Gap of an Ising-like XXZ ferromagnet on the tetragonal lattice

Spins ½ sit on the tetragonal lattice (each site has 4 in-plane bonds and 2 interlayer bonds). H sums a term h over the bonds: P + (2/3)Q on in-plane bonds and 2P + (4/3)Q on interlayer bonds, where P projects on |↑↑⟩ − |↓↓⟩ and Q on the singlet. Bound the least nonzero level Δ in the limit of large tori.

All bounds are rounded outwards (lower ones down, upper ones up). The percentage width comes from the printed bounds.

In Pauli matrices, h = 5/12 − (5/12)XX′ + (1/12)YY′ + (1/12)ZZ′ on in-plane bonds and h = 5/6 − (5/6)XX′ + (1/6)YY′ + (1/6)ZZ′ on interlayer bonds. The two uniform products of |↑⟩ ± |↓⟩ have zero energy, and overlap by 0 per site.

Upper bounds. Call one ground state's spin 0 and the orthogonal spin 1. Then h on in-plane bonds gives 01 the energy 5/6, with amplitude 1/6 for 01 ↔ 10; h on interlayer bonds gives 01 the energy 5/3, with amplitude 1/3 for 01 ↔ 10. Waves of a few flips become orthogonal to both ground states on large tori. One flip spread evenly over all sites costs 4 × 1 + 2 × 2 = 8. The best one-flip Bloch wave found gives Δ ≤ 5.33334.

Lower bounds come from H² ≥ γH. In H², products of disjoint bonds are ≥ 0, and adjacent ones obey {h,h′} ≥ −c(h + h′), with c set by the worse parity sector of three spins:
in-plane then in-plane, on ↑↑↑, ↓↓↑, ↓↑↓, ↑↓↓: h + h′ = [[6,−3,0,−3], [−3,5,−2,0], [0,−2,4,−2], [−3,0,−2,5]]/6, {h,h′} = [[18,−15,12,−15], [−15,12,−10,13], [12,−10,8,−10], [−15,13,−10,12]]/36, c = 1/30
in-plane then interlayer, on ↑↑↑, ↓↓↑, ↓↑↓, ↑↓↓: h + h′ = [[9,−3,0,−6], [−3,7,−4,0], [0,−4,6,−2], [−6,0,−2,8]]/6, {h,h′} = [[18,−15,12,−15], [−15,12,−10,13], [12,−10,8,−10], [−15,13,−10,12]]/18, c = (−16 + 3√34)/30 ≤ 0.05
interlayer then interlayer, on ↑↑↑, ↓↓↑, ↓↑↓, ↑↓↓: h + h′ = [[6,−3,0,−3], [−3,5,−2,0], [0,−2,4,−2], [−3,0,−2,5]]/3, {h,h′} = [[18,−15,12,−15], [−15,12,−10,13], [12,−10,8,−10], [−15,13,−10,12]]/9, c = 1/15
Also (2/3)h ≤ h² ≤ h on in-plane bonds and (4/3)h ≤ h² ≤ 2h on interlayer bonds. So the weakest bonds, the in-plane ones, are left with γ = 2/3 − 6 × 1/30 − 4 × 0.05, and Δ ≥ 4/15.

Knabe's argument squares the star of bonds at each site, which counts each adjacent pair once and each h² twice. The star of 6 has gap ≥ 0.813. Then the weakest bonds, the interlayer ones, are left with γ = 0.813 + 0.813 − 2 ≈ −0.37, which proves nothing.
The squares of bonds have gap ≥ 1.63 (a root of 3x³ − 30x² + 90x − 80) or 4/3. Square each instead, correct the count of h², and pay c for the adjacent pairs left over. Then the weakest bonds, the interlayer ones, are left with γ = 4 × 1.63 − 6 − 2 × 1/15, and Δ ≥ 29/75.

A semidefinite program instead splits H² − γH, sharing out its nearby products and each P and Q among clusters so that every cluster's operator is ≥ 0:
clusters added | shapes so far | unknown weights | Δ ≥ | seconds
three connected sites | 4 | 10 | 0.581 | 0.04
a site with its neighbours and all their mutual bonds | 5 | 18 | 0.789 | 0.1
loops of 4 sites | 7 | 29 | 3.99 | 0.2
all connected sets of 4 | 21 | 125 | 4.04 | 0.3
all connected sets of 5 | 80 | 839 | 4.12 | 3
two loops with a common bond, up to 7 sites | 85 | 918 | 5.33324 | 2
Without the products of disjoint bonds, the last row would give 0.797.

So 5.33324 ≤ Δ ≤ 5.33334, a width of 0.0019% of the upper bound.